Bounds on the charge gap of a C₁₀H₁₀ hydrocarbon with one hexagon in the Pariser–Parr–Pople model

The molecule is C₁₀H₁₀, with the SMILES C=C1C=CC(=C)C(=C)C1=C. Its 10 carbons, numbered in that order, have one π orbital each, and the 10 bonds are 1–2–3–4–5–6, 7–8, 9–10, 2–9, 5–7 and 7–9. The Hamiltonian is H = −t Σ hᵢⱼ + U Σ nᵢ↑nᵢ↓ + Σ Vᵢⱼ(nᵢ − 1)(nⱼ − 1), where hᵢⱼ = Σσ (c†ᵢσ cⱼσ + h.c.) hops along a bond. Here t = 2.4 eV and U = 11.26 eV. The geometry is idealized as flat, with bonds of 1.4 Å, regular rings and radial bonds from the rings. The last sum has each pair of atoms once. At r Å apart, Vᵢⱼ is Ohno's form U/√(1 + (Ur/14.4)²) rounded to 0.01 eV, which at the shortest distances gives 7.59 eV at 1.40 Å, 5.25 eV at 2.425 Å and 4.68 eV at 2.80 Å.

E(N) is the lowest energy of this finite lattice model with N π electrons and any spin. We bound Δ = E(11) + E(9) − 2E(10), the model's ionization energy less its electron affinity.

Bounds are rounded outwards (lower ones down, upper ones up). Differences and percentages come from the printed numbers.

The Hückel levels are ±5.5632, ±3.7351, ±3.2020, ±1.2151 and ±0.9849 eV, so 10 free electrons close a shell below a gap of 1.9698 eV. Atom by atom, the frontier orbitals are (0.53, 0.22, −0.37, −0.37, 0.22, 0.53, −0.07, −0.18, −0.07, −0.18) at −0.9849 eV and (0.53, −0.22, −0.37, 0.37, 0.22, −0.53, 0.07, −0.18, −0.07, 0.18) at 0.9849 eV. The interaction alone is least for occupations such as 1111111110, 1111111111 and 2111111111, with 9, 10 and 11 electrons. The graph is bipartite, so particle–hole symmetry gives E(11) = E(9) + 11.26 eV.

energy | N = 9 | N = 10 | N = 11 | second difference
free electrons | −28.4157 | −29.4006 | −28.4157 | 1.9698
least interaction energy | 0 | 0 | 11.26 | 11.26
best determinant found (upper bounds) | −21.280 | −19.259 | −10.020 | 7.218
Lanczos vector (upper bounds) | −22.558 | −20.857 | −11.298 | 7.858

The Lanczos vectors have spins 1/2, 0 and 1/2. To prove Δ > 0, lower bounds on E(9) and E(11) must add up to more than 2×(−20.857) = −41.714 eV. For each N we minimize ⟨H⟩ over moments for which ⟨A†B⟩ is a positive semidefinite matrix and ⟨A†(Σnᵢ − N)⟩ = 0, averaging over the symmetry (1↔6, 2↔5, 3↔4, 7↔9, 8↔10), and verify the dual solution in interval arithmetic. For N = 9 and 11 every multiplet has a member with total Sᶻ = ½, so that is fixed too. Rung 0 draws A and B from 1, cᵢσ, nᵢ, nᵢ↑nᵢ↓, cᵢ↑cᵢ↓ and the spins Sᵢ, and each later rung adds a family, all together with adjoints, spin-rotated images and i ↔ j.

rung | added | most moments | seconds | E(9) ≥ | E(10) ≥ | E(11) ≥ | Δ ≥ | Δ ≤
0 | – | 325 | 0.4 | −29.912 | −29.401 | −18.652 | −6.850 | 24.946
1 | nᵢ↓cᵢ↑ on the 10 atoms | 465 | 0.7 | −27.071 | −24.675 | −15.811 | −1.168 | 15.494
2 | c†ᵢσ cⱼσ′ and cᵢσ cⱼσ′ on the 10 bonds | 1225 | 5.8 | −24.438 | −22.189 | −13.178 | 4.098 | 10.522
3 | Sᶻᵢcⱼ↑ + S⁻ᵢcⱼ↓ on the 10 bonds | 1677 | 10 | −23.935 | −21.680 | −12.675 | 5.104 | 9.504
4 | nᵢcⱼ↑ on the 10 bonds | 2405 | 27 | −23.634 | −21.429 | −12.374 | 5.706 | 9.002
5 | c†ⱼ↓cᵢ↑cᵢ↓ on the 10 bonds | 3367 | 55 | −23.504 | −21.345 | −12.244 | 5.966 | 8.834

Rung 2 is the first to prove Δ > 0. By the last, 10 electrons are favoured over both 9 and 11 for every chemical potential between −20.857 + 23.504 = 2.647 and −12.244 + 20.857 = 8.613 eV. From rung 2 on, the interaction provably widens the free gap of 1.9698 eV. The last brackets on the three energies are 0.946, 0.488 and 0.946 eV wide, which makes that on Δ 2.868 eV wide, or 36% of the trial states' |Δ|.

Rung 4 gives these bounds when it is told less about the sector.

rung 4 with | E(9) ≥ | E(10) ≥ | E(11) ≥ | Δ ≥ | Δ ≤
no condition on Sᶻ | −23.787 | −21.429 | −12.527 | 5.400 | 9.002
only ⟨Σnᵢ⟩ = N | −23.788 | −21.429 | −12.528 | 5.398 | 9.002

These are some of the last rung's uncertified moments, with the symmetry-averaged trial states' in brackets.

moment | N = 9 | N = 10 | N = 11
⟨n₁⟩ | 0.804 (0.768) | 1.000 (1.000) | 1.196 (1.232)
⟨n₂⟩ | 0.967 (0.951) | 1.000 (1.000) | 1.033 (1.049)
⟨n₃⟩ | 0.902 (0.862) | 1.000 (1.000) | 1.098 (1.138)
⟨n₇⟩ | 0.994 (1.045) | 1.000 (1.000) | 1.006 (0.955)
⟨n₈⟩ | 0.833 (0.875) | 1.000 (1.000) | 1.167 (1.125)
Σ⟨nᵢ↑nᵢ↓⟩ | 1.334 (1.455) | 1.698 (1.744) | 2.334 (2.455)

For the plain Hubbard model on the same graph, in units of t, rung 4 gives:

model | E(9) | E(10) | E(11) | Δ ≥ | trial Δ | Δ ≤
Hubbard, U = 1t | [−10.116, −10.039] | [−10.023, −9.979] | [−9.116, −9.039] | 0.726 | 0.880 | 0.968
Hubbard, U = 2t | [−8.838, −8.613] | [−8.280, −8.152] | [−6.838, −6.613] | 0.628 | 1.078 | 1.334
Hubbard, U = 4t | [−7.152, −6.661] | [−5.881, −5.624] | [−3.152, −2.661] | 0.944 | 1.926 | 2.440